An angle-dependent inverse-square term in three dimensions

(a) In polar coordinates in three dimensions, let K = −∇² + 4r² + V(θ)/r² with V = cos²θ − (1/4) cos⁴θ (ħ²/2m = 1). Decide whether K is bounded below, and if so enclose its lowest energy E₀.
(b) As in (a), with V = 2 cos²θ − (1/4) cos⁴θ.
(c) As in (a), with V = 9 cos²θ − (1/4) cos⁴θ.

Bounds are rounded outwards (lower ones down, upper ones up). Gaps and percentages come from the rounded numbers as printed.

(a) Let Λ be the lowest level of the angular operator H = L² + V. The radial problem has Λ/r², so by Hardy's inequality K is bounded below if Λ > −1/4, and not if Λ < −1/4. The ground state of H has no node, so work among functions of θ alone. The angular Laplacian is Δψ = ψ″ + ψ′ cot θ, with weight sin θ. With c = cos θ ∈ [−1, 1], V = c² − c⁴/4.

For real W(θ), integrating ‖ψ′ + Wψ‖² by parts gives H = A†A + U, with A = d/dθ + W and U = V + div W − W², where div W = W′ + W cot θ. As A†A ≥ 0, Λ ≥ inf U, and a number lies under U if the difference can be written with no negative term. With W = ac sin θ, U = (a² − 1/4)c⁴ + (−a² + 3a + 1)c² − a, and inf U is largest near a = −0.250. For W = −(c/4) sin θ,
  div W = 1/4 − 3c²/4 and W² = c²/16 − c⁴/16
  U = −3c⁴/16 + 3c²/16 + 1/4
  U − 1/4 = 3c²/16 − 3c⁴/16 = (3/16)c²(1 − c²) ≥ 0
so Λ ≥ 1/4 = 0.25.

Take ψ = 1 − c²/8, so that ψ′ = (c/4) sin θ. Averaging over the normalized measure, ⟨cⁿ⁺²⟩/⟨cⁿ⟩ = (n + 1)/(n + 3) and odd moments vanish, so ⟨c²⟩ = 1/3, ⟨c⁴⟩ = 1/5, ⟨c⁶⟩ = 1/7 and ⟨c⁸⟩ = 1/9. Then
  norm = ⟨c⁴/64 − c²/4 + 1⟩ = 1/320 − 1/12 + 1 = 883/960
  kinetic = ⟨−c⁴/16 + c²/16⟩ = −1/80 + 1/48 = 1/120
  potential = ⟨−c⁸/256 + 5c⁶/64 − c⁴/2 + c²⟩ = −1/2304 + 5/448 − 1/10 + 1/3 = 19681/80640
and Λ ≤ (1/120 + 19681/80640)/(883/960) = 20353/74172 < 0.27441.

So K is bounded below. Its Friedrichs extension has E₀ = 4(1 + √(Λ + 1/4)), which increases with Λ: E₀ ≥ 4(1 + √(1/2)) = 4 + 2√2 > 6.82842 and E₀ ≤ 4(1 + √(9724/18543)) < 6.89663.

So 6.82842 ≤ E₀ ≤ 6.89663, a gap of 0.99% of E₀ itself. Numerically (uncertified) E₀ ≈ 6.896522. On the same scale the lower bound misses it by 0.99%, and the upper by 0.0016%.

(b) With c = cos θ ∈ [−1, 1], V = 2c² − c⁴/4.

With W = ac sin θ, U = (a² − 1/4)c⁴ + (−a² + 3a + 2)c² − a, and inf U is largest near a = −0.571. For W = −(17c/30) sin θ,
  div W = 17/30 − 17c²/10 and W² = 289c²/900 − 289c⁴/900
  U = 16c⁴/225 − 19c²/900 + 17/30
  U − 113/200 = 16c⁴/225 − 19c²/900 + 1/600 = (16/225)(c² − 19/128)² + 23/230400 ≥ 0
so Λ ≥ 113/200 = 0.565.

Take ψ = 1 − c²/4, so that ψ′ = (c/2) sin θ. Averaging over the normalized measure, ⟨cⁿ⁺²⟩/⟨cⁿ⟩ = (n + 1)/(n + 3) and odd moments vanish, so ⟨c²⟩ = 1/3, ⟨c⁴⟩ = 1/5, ⟨c⁶⟩ = 1/7 and ⟨c⁸⟩ = 1/9. Then
  norm = ⟨c⁴/16 − c²/2 + 1⟩ = 1/80 − 1/6 + 1 = 203/240
  kinetic = ⟨−c⁴/4 + c²/4⟩ = −1/20 + 1/12 = 1/30
  potential = ⟨−c⁸/64 + c⁶/4 − 5c⁴/4 + 2c²⟩ = −1/576 + 1/28 − 1/4 + 2/3 = 1817/4032
and Λ ≤ (1/30 + 1817/4032)/(203/240) = 9757/17052 < 0.5722.

So K is bounded below. Its Friedrichs extension has E₀ = 4(1 + √(Λ + 1/4)), which increases with Λ: E₀ ≥ 4(1 + √(163/200)) = 4 + √326/5 > 7.6110 and E₀ ≤ 4(1 + √(3505/4263)) = 4 + 4√304935/609 < 7.6270.

So 7.6110 ≤ E₀ ≤ 7.6270, a gap of 0.21% of E₀ itself. Numerically (uncertified) E₀ ≈ 7.62657. On the same scale the lower bound misses it by 0.20%, and the upper by 0.0056%.

(c) With c = cos θ ∈ [−1, 1], V = 9c² − c⁴/4.

With W = (bc³ + ac) sin θ, U = b²c⁸ + (2ab − b²)c⁶ + (a² − 2ab + 5b − 1/4)c⁴ + (−a² + 3a − 3b + 9)c² − a, and inf U is largest near a = −2.08 and b = −0.658. For W = (−7c³/12 − 25c/12) sin θ,
  div W = −35c⁴/12 − 9c²/2 + 25/12 and W² = −49c⁸/144 − 301c⁶/144 − 275c⁴/144 + 625c²/144
  U = 49c⁸/144 + 301c⁶/144 − 181c⁴/144 + 23c²/144 + 25/12
  U − 4529/2187 = (c² − 1/3)²(49c⁴/144 + 1001c²/432 + 41/432) + (67/432)(c² − 1/9)² ≥ 0
so Λ ≥ 4529/2187 > 2.0708.

Take ψ = 1 − 21c²/20 + 7c⁴/20, so that ψ′ = (21c/10 − 7c³/5) sin θ. Averaging over the normalized measure, ⟨cⁿ⁺²⟩/⟨cⁿ⟩ = (n + 1)/(n + 3) and odd moments vanish, so ⟨c²⟩ = 1/3, ⟨c⁴⟩ = 1/5, ⟨c⁶⟩ = 1/7, ⟨c⁸⟩ = 1/9, ⟨c¹⁰⟩ = 1/11 and ⟨c¹²⟩ = 1/13. Then
  norm = ⟨49c⁸/400 − 147c⁶/200 + 721c⁴/400 − 21c²/10 + 1⟩ = 49/3600 − 21/200 + 721/2000 − 7/10 + 1 = 2561/4500
  kinetic = ⟨−49c⁸/25 + 196c⁶/25 − 1029c⁴/100 + 441c²/100⟩ = −49/225 + 28/25 − 1029/500 + 147/100 = 707/2250
  potential = ⟨−49c¹²/1600 + 1029c¹⁰/800 − 2261c⁸/320 + 6699c⁶/400 − 383c⁴/20 + 9c²⟩ = −49/20800 + 1029/8800 − 2261/2880 + 957/400 − 383/100 + 3 = 91841/102960
and Λ ≤ (707/2250 + 91841/102960)/(2561/4500) < 2.1195.

So K is bounded below. Its Friedrichs extension has E₀ = 4(1 + √(Λ + 1/4)), which increases with Λ: E₀ ≥ 4(1 + √(20303/8748)) = 4 + 2√60909/81 > 10.0937 and E₀ ≤ 4(1 + √(867764/366223)) < 10.1573.

So 10.0937 ≤ E₀ ≤ 10.1573, a gap of 0.63% of E₀ itself. Numerically (uncertified) E₀ ≈ 10.15599. On the same scale the lower bound misses it by 0.61%, and the upper by 0.013%.